How low can the lattice energy of rigid-ion MgGeF₆ be, over all crystal structures?

Ions are modelled as classical hard spheres with central point charges: Mg²⁺ of radius 0.7 Å, Ge⁴⁺ of radius 0.5 Å and F⁻ of radius 1.35 Å. Two ions that don't overlap have the energy Z_i Z_j/r, with r in Å, so the unit is e²/(4πε₀ Å), about 14.4 eV. The radii only define a model, which needn't reproduce a real compound. Bound E₀, the infimum of the Ewald energy per formula unit over all periodic arrangements with the composition MgGeF₆, at any density and with any cell.

Bounds are rounded outwards (lower ones down, upper ones up), and the separate crystals' energies up. Gaps come from the printed bounds, as does the final percentage saved, which is rounded up.

Onsager spreads each charge over its ion's surface. By Newton's theorem no pair energy changes, and the total with the self-energies Z²/(2R) is a nonnegative field energy. So E₀ ≥ −(4/0.7 + 16/0.5 + 6/1.35)/2 ≈ −(5.7143 + 32 + 4.4444)/2 ≥ −21.1. Shells of like sign may overlap, since that only lowers their repulsion. So the cations' shells can grow by δ if the anions' shrink by δ. The best δ solves 4/(0.7 + δ)² + 16/(0.5 + δ)² = 6/(1.35 − δ)², and δ = 0.68 gives E₀ ≥ −(4/1.38 + 16/1.18 + 6/0.67)/2 ≈ −(2.8986 + 13.5593 + 8.9552)/2 ≥ −12.71.

The contact distances are Mg–Mg 1.4, Mg–Ge 1.2, Mg–F 2.05, Ge–Ge 1, Ge–F 1.85, F–F 2.7, and the radius ratios are 0.52 and 0.37. Each structure type (or its antitype) below has its free parameters tuned within a range and is shrunk until ions touch. Only the nearest shells are listed.
type | F around Mg | F around Ge | touching, to 0.5% | volume (Å³) | E, at most
NaSbF₆ | 6 at 2.05, 24 at 4.40 | 6 at 1.91, 24 at 4.46 | Mg–F, F–F | 124 | −9.665
The first is Fm-3m with a = 7.922, Mg at (1/2, 1/2, 1/2), Ge at (0, 0, 0), F at (0.241, 0, 0). Separate crystals, MgF₂ (rutile type, −2.337) + GeF₄ (SnF₄ type, −7.267), give −9.604.
The NaSbF₆ type lies 3.045 above the better smearing bound. No shells overlap in it, so all of that is field energy.

More generally, replace each pair energy by a smooth h_ij(r) that is no larger beyond contact. If the matrix of Fourier transforms ĥ_ij(k) is positive semidefinite, the sum of h over all pairs and self-pairs is a sum of squares over k, so E₀ ≥ −[h_MgMg(0) + h_GeGe(0) + 6h_FF(0)]/2. A semidefinite program takes h_ij as a Gaussian-smoothed pair energy plus a polynomial in r² times a Gaussian, and interval arithmetic verifies it. Its dual is the relaxed optimum, a set of neighbour shells (uncertified, and counted only above 0.02 neighbours) that no crystal need have. Gaps are relative to the best lattice energy found.
method | F touching Mg | F touching Ge | h_MgMg(0), h_GeGe(0), h_FF(0) | lower bound | gap | seconds (per Gaussian width)
ionic radii | – | – | 5.714, 32.000, 0.741 | −21.1 | 118% | –
shifted radii | – | – | 2.899, 13.559, 1.493 | −12.71 | 32% | –
degree 3 | 4.35 | 9.81 | 2.228, 10.051, 1.437 | −10.451 | 8.1% | 0.3
degree 7 | 3.81 | 7.81 | 2.1483, 9.6274, 1.4416 | −10.213 | 5.7% | 1.0
degree 15 | 3.83 | 7.74 | 2.1484, 9.6261, 1.4361 | −10.196 | 5.5% | 2.0
degree 23 | 3.83 | 7.73 | 2.149, 9.627, 1.436 | −10.196 | 5.5% | 4.4
So −10.196 ≤ E₀ ≤ −9.665.

nearest shells | relaxed optimum | NaSbF₆ type
Mg around Mg | 2.6 at 5.15, 2.96 at 7.38 | 12 at 5.60, 6 at 7.92
Ge around Mg | 3.08 at 3.93, 3.12 at 4.93 | 6 at 3.96, 8 at 6.86
F around Mg | 3.83 at 2.05, 15.1 at 4.11 | 6 at 2.05, 24 at 4.40
Ge around Ge | 5.14 at 3.73, 8.45 at 4.72 | 12 at 5.60, 6 at 7.92
F around Ge | 7.73 at 1.85, 33.2 at 3.92 | 6 at 1.91, 24 at 4.46
F around F | 11.8 at 2.70, 15.2 at 4.14 | 4 at 2.70, 4 at 2.90
Without the hard cores between like charges, the bound falls to −11.45, and the optimum has F–F pairs at 1.78.

So forming MgGeF₆ from the separate crystals above can save at most 6.2% of their lattice energy.